Glauber dynamics of the Ising antiferromagnet in a field on the tetragonal lattice

Every site of the tetragonal lattice (each site has 4 in-plane bonds and 2 interlayer bonds) has a spin + or −. A configuration's weight has a factor 4/5 per in-plane bond with equal spins, 1/2 per interlayer bond with equal spins and 2 per +. At rate 1 each site is redrawn given the rest. Bound the generator's least nonzero decay rate Δ, for all large periodic systems whose sides are multiples of 6 cells.

All bounds and ranges are rounded outwards (lower limits down, upper ones up). The percentage width comes from the printed bounds.

Dobrushin's bound. A one-site difference between two coupled copies heals at rate 1. It spreads to a neighbour no faster than its influence, the total variation by which it changes that neighbour's law. So Δ ≥ 1 − Σ influence. Throughout, outside neighbours are treated as independent, even if shared or adjacent, which only adds cases. A site's law, as one neighbour (the partner) changes, with one row for each value of its odds:
other neighbours | odds +:− without the partner | P(+) if the partner is +, − | influence (decimals rounded up)
in-plane bond (largest only):
in-plane +++, interlayer ++ | 32:125 | 128/753, 8/33 | 200/2761
in-plane +++, interlayer +− | 128:125 | 512/1137, 32/57 | 800/7201
in-plane ++−, interlayer ++ | 2:5 | 8/33, 1/3 | 1/11
in-plane ++−, interlayer +− | 8:5 | 32/57, 2/3 | 2/19
in-plane +−−, interlayer ++ | 5:8 | 1/3, 25/57 | 2/19
in-plane +−−, interlayer +− | 5:2 | 2/3, 25/33 | 1/11
in-plane −−−, interlayer ++ | 125:128 | 25/57, 625/1137 | 800/7201
in-plane −−−, interlayer +− | 125:32 | 25/33, 625/753 | 200/2761
interlayer bond (largest only):
in-plane ++++, interlayer + | 256:625 | 128/753, 512/1137 | 0.2804
in-plane ++++, interlayer − | 1024:625 | 512/1137, 2048/2673 | 0.3159
in-plane +++−, interlayer + | 16:25 | 8/33, 32/57 | 200/627
in-plane +++−, interlayer − | 64:25 | 32/57, 128/153 | 800/2907
in-plane ++−−, interlayer + | 1:1 | 1/3, 2/3 | 1/3
in-plane ++−−, interlayer − | 4:1 | 2/3, 8/9 | 2/9
in-plane +−−−, interlayer + | 25:16 | 25/57, 25/33 | 200/627
in-plane −−−−, interlayer + | 625:256 | 625/1137, 625/753 | 0.2804
With the largest influences rounded up, 1 − (4·0.1111 + 2·1/3) is about −0.11, so it fails.

Pairs. Minus the generator is a sum H of projectors hₓ = 1 − (conditional average over site x), which commute unless adjacent, so H² ≥ H + Σ{h,h′} over bonds. Also {h,h′} ≥ −c(h + h′), with c the two sites' maximal correlation given the rest. The largest distinct values:
bond | their odds without each other | joint weights | c²
in-plane | 128:125, 128:125 | [[16384,20000], [20000,15625]] | 0.01234
interlayer | 1:1, 1:1 | [[1,2], [2,1]] | 3²/(3·3·3·3) = 1/9
So the largest c on each bond equals the largest influence, and this gains nothing on Dobrushin.

The coefficient of h may depend on the other sites, which h leaves alone. An exact check shows {h,h′} + ah + a′h′ ≥ 0 with these a, listed by the site's odds without its partner, for partner +, −:
interlayer bond: 256:625 → 0.3632, 0.2548; 1024:625 → 0.3143, 0.3361; 625:256 → 0.2216, 0.4935; 625:64 → 0.1041, 0.4154; 16:25 → 0.3323, 0.3117; 64:25 → 0.2477, 0.3698; 25:16 → 0.268, 0.4179; 25:4 → 0.146, 0.3976; 1:1 → 0.2986, 0.3682; 4:1 → 0.196, 0.3801
in-plane bond: 32:125 → 0.0612, 0.075; 128:125 → 0.1005, 0.1227; 512:125 → 0.0747, 0.081; 125:128 → 0.0933, 0.1319; 125:32 → 0.0678, 0.0934; 125:8 → 0.0249, 0.0351; 2:5 → 0.0771, 0.096; 8:5 → 0.0963, 0.1205; 32:5 → 0.0501, 0.0694; 5:8 → 0.0909, 0.1139; 5:2 → 0.0829, 0.1131; 10:1 → 0.036, 0.0503
Over its bonds, a site's a add up, for example, to 2·0.3632 + 4·0.0612 = 0.9712 amid in-plane ++++, interlayer ++; 2·0.3323 + 0.075 + 3·0.0771 = 0.9709 amid in-plane +++−, interlayer ++; 0.3117 + 0.2477 + 0.1227 + 3·0.0963 = 0.971 amid in-plane +++−, interlayer +−; 2·0.2986 + 2·0.096 + 2·0.0909 = 0.971 amid in-plane ++−−, interlayer ++; 0.3682 + 0.196 + 2·0.1205 + 2·0.0829 = 0.971 amid in-plane ++−−, interlayer +−; 2·0.3698 + 0.081 + 3·0.0501 = 0.9709 amid in-plane +++−, interlayer −−; 2·0.268 + 0.0933 + 3·0.1139 = 0.971 amid in-plane +−−−, interlayer ++; 0.4179 + 0.146 + 0.0678 + 3·0.1131 = 0.971 amid in-plane +−−−, interlayer +−. The largest possible sum is 0.9712, so Δ ≥ 0.0288.

Clusters. A semidefinite program shares the products in H² among the bonds and the connected sets of k sites, so that each set's Σb{h,h′} + Σah is ≥ 0 for every boundary. Then Δ ≥ 1 − Σa, summed over the sets that contain a site.
k | shapes | boundary cases | Δ ≥ (each a constant) | Δ ≥ (each a depends on the neighbours) | unknowns in the latter | seconds
2 | 2 | 133 | fails (≈ −0.11) | 0.0293 | 44 | 0.09
3 | 3 | 2070 | fails (≈ −0.052) | 0.0525 | 213 | 6
Without the positive products of non-neighbours, k = 3 gives 0.0438.

Upper bound. Δ ≤ ⟨H²⟩/⟨H⟩ for any test function. Take Σεₓuₓ, with u = 1, −1 on +, − and ε alternating in sign. With dₓ = hₓuₓ, the ratio is 1 + 2Σ_bonds Re(ε*ε′)⟨dd′⟩/Σ_sites |ε|²⟨d²⟩. Each average lies between its extremes over all boundary conditions of a surrounding patch:
patch | ⟨d²⟩ | ⟨dd′⟩ in-plane | ⟨dd′⟩ interlayer | Δ ≤
12 sites (0.03 s) | 0.447 to 0.874 | 0.0326 to 0.085 | 0.135 to 0.264 | 0.542
14 sites (0.05 s) | 0.455 to 0.861 | 0.0336 to 0.083 | 0.137 to 0.263 | 0.526
20 sites (1 s) | 0.483 to 0.817 | 0.0363 to 0.0785 | 0.143 to 0.257 | 0.473
Per cell, the last is 1 + (−4·0.0363 − 2·0.143)/(0.817). So 0.0525 ≤ Δ ≤ 0.473, a width of 89% of the upper bound.